Enclosing the natural occupation numbers of isatin

Isatin, C₈H₅NO₂, has the SMILES O=C1Nc2ccccc2C1=O, whose order numbers its heavy atoms. It is held planar, with these (y, z) in Å: O1 (0.71, 3.67), C2 (0.45, 2.49), N3 (1.35, 1.43), C4 (0.71, 0.19), C5 (1.28, −1.08), C6 (0.40, −2.18), C7 (−0.99, −2.02), C8 (−1.54, −0.74), C9 (−0.69, 0.36), C10 (−0.96, 1.80), O11 (−2.01, 2.41). Hydrogens lie on the outer bisectors, with N–H = 1.01 Å and C–H = 1.09 Å. Ĥ is the Coulomb Hamiltonian of 8 of its 12 valence π electrons (68 electrons in all are frozen) in 8 orbitals: π₃² π₄² π₅² π₆² of Hartree–Fock (RHF) in 6-31G, and the lowest 4 of the 5 virtual π combinations closest to the STO-3G space. Its rounded integrals define a finite-basis problem, not the continuum one. Energies are in mEh, with totals counted from E(RHF) = −509.824 Eh. The Fock levels are π₃ −537 (25% on O11), π₄ −464, π₅ −374 (27% on C5), π₆ −335 (27% on C7), π₇ 94 (22% each on C10 and O11), π₈ 193 (29% on C8), π₉ 233 (22% on C7) and π₁₀ 324 (28% each on C10 and C2). Percentages are uncertified weights of orbitals on atoms and, below, of vectors in excitations i → a of the RHF determinant (only the largest are listed).

ψ is the lowest of 1764 ¹A′ states (in Cs), and n₁ ≥ … ≥ n₈ are the eigenvalues of its spin-summed one-electron density matrix. Given sharp floors L under its energy and β under the next level, bound them from the energies E and occupations of trial states φ: configuration interaction truncated by excitation rank. Bounds are rounded outwards. Widths are taken from the printed bounds; other table entries, intermediate steps and diagnostics use unrounded values.

As an exception, sums of occupations come from their rounded bounds. The margin (±) from Weyl's inequality is rounded up.

The second ¹A′ level (77% π₆ → π₇), rounded down, is β = 178. A verified Cholesky factorization of Ĥ − β plus a rank-one term proves that only ψ lies below it (this step needs the whole matrix, and is not timed below). A converged Temple bound gives L ≈ −58.592. By Eckart, the angle between φ and ψ has sin²θ ≤ (E − L)/(β − L). Half of any orbital's occupation is a probability, sin²α, and no measurement separates two states by more than their angle, so α moves by at most θ. By min–max this holds for each n_k.

CISD lies 3.2665 above L, so θ ≤ arcsin √(3.2665/236.592) ≈ 0.1178. Its n₅ = 0.0500 has α = 0.1587, so ψ's lies between 2 sin²(0.1587 − θ) and 2 sin²(0.1587 + θ), in [0.003, 0.150]. Its n₄ = 1.9526 has α = 1.4163, so ψ's lies between 2 sin²(1.4163 − θ) and 2 sin²(1.4163 + θ), in [1.855, 1.998]. Weyl's inequality with the trace distance gives only n₅ = 0.0500 ± 0.236, which does not even prove it positive. The last column divides by the uncertified true n₅ = 0.0593.
φ | dimension | ms to find φ | E − L | θ ≤ | true θ (uncertified) | n₄ of φ | of ψ | n₅ of φ | of ψ | width/n₅
RHF | 1 | <0.1 | 58.6 | 0.521 | 0.28 | 2 | [1.504, 2] | 0 | [0, 0.496] | 8.4
CISD | 153 | 2 | 3.27 | 0.118 | 0.051 | 1.9526 | [1.855, 1.998] | 0.0500 | [0.003, 0.150] | 2.5
CISDT | 569 | 19 | 2.72 | 0.108 | 0.045 | 1.9511 | [1.863, 1.996] | 0.0517 | [0.005, 0.142] | 2.3
CISDTQ | 1195 | 160 | 0.0577 | 0.0157 | 0.0051 | 1.9440 | [1.933, 1.954] | 0.0590 | [0.048, 0.071] | 0.39
CISDTQ5 | 1611 | 390 | 0.0413 | 0.0133 | 0.0043 | 1.9439 | [1.934, 1.953] | 0.0591 | [0.050, 0.069] | 0.32
CISDTQ56 | 1747 | 470 | 0.000215 | 0.000953 | 0.00025 | 1.9437 | [1.9431, 1.9444] | 0.0593 | [0.0586, 0.0600] | 0.024

With CISDTQ56's θ ≤ 0.000953:
occupation | φ's natural orbital | in φ | α | in ψ
n₁ | 67% π₄ | 1.97871 | 1.46744 | [1.97831, 1.97910]
n₂ | 69% π₃ | 1.97621 | 1.46152 | [1.97579, 1.97663]
n₃ | 79% π₆ | 1.94657 | 1.40661 | [1.9459, 1.9472]
n₄ | 88% π₅ | 1.94375 | 1.40229 | [1.9431, 1.9444]
n₅ | 62% π₇ | 0.05927 | 0.17301 | [0.0586, 0.0600]
n₆ | 63% π₈ | 0.05182 | 0.16166 | [0.0512, 0.0525]
n₇ | 55% π₉ | 0.02809 | 0.11879 | [0.02764, 0.02854]
n₈ | 96% π₁₀ | 0.01558 | 0.08839 | [0.01525, 0.01593]

The weak occupations, from n₅ on, add up to [0.1526, 0.1570], while 8 less the others gives [0.1526, 0.1569]. Between 0.02 and 1.98, a common rule for choosing active orbitals, lie n₁ to n₇, and provably no others. Lowering L by 0.1 would widen n₅ to [0.046, 0.075], by 1 to [0.023, 0.112] and by 10 to [0, 0.270].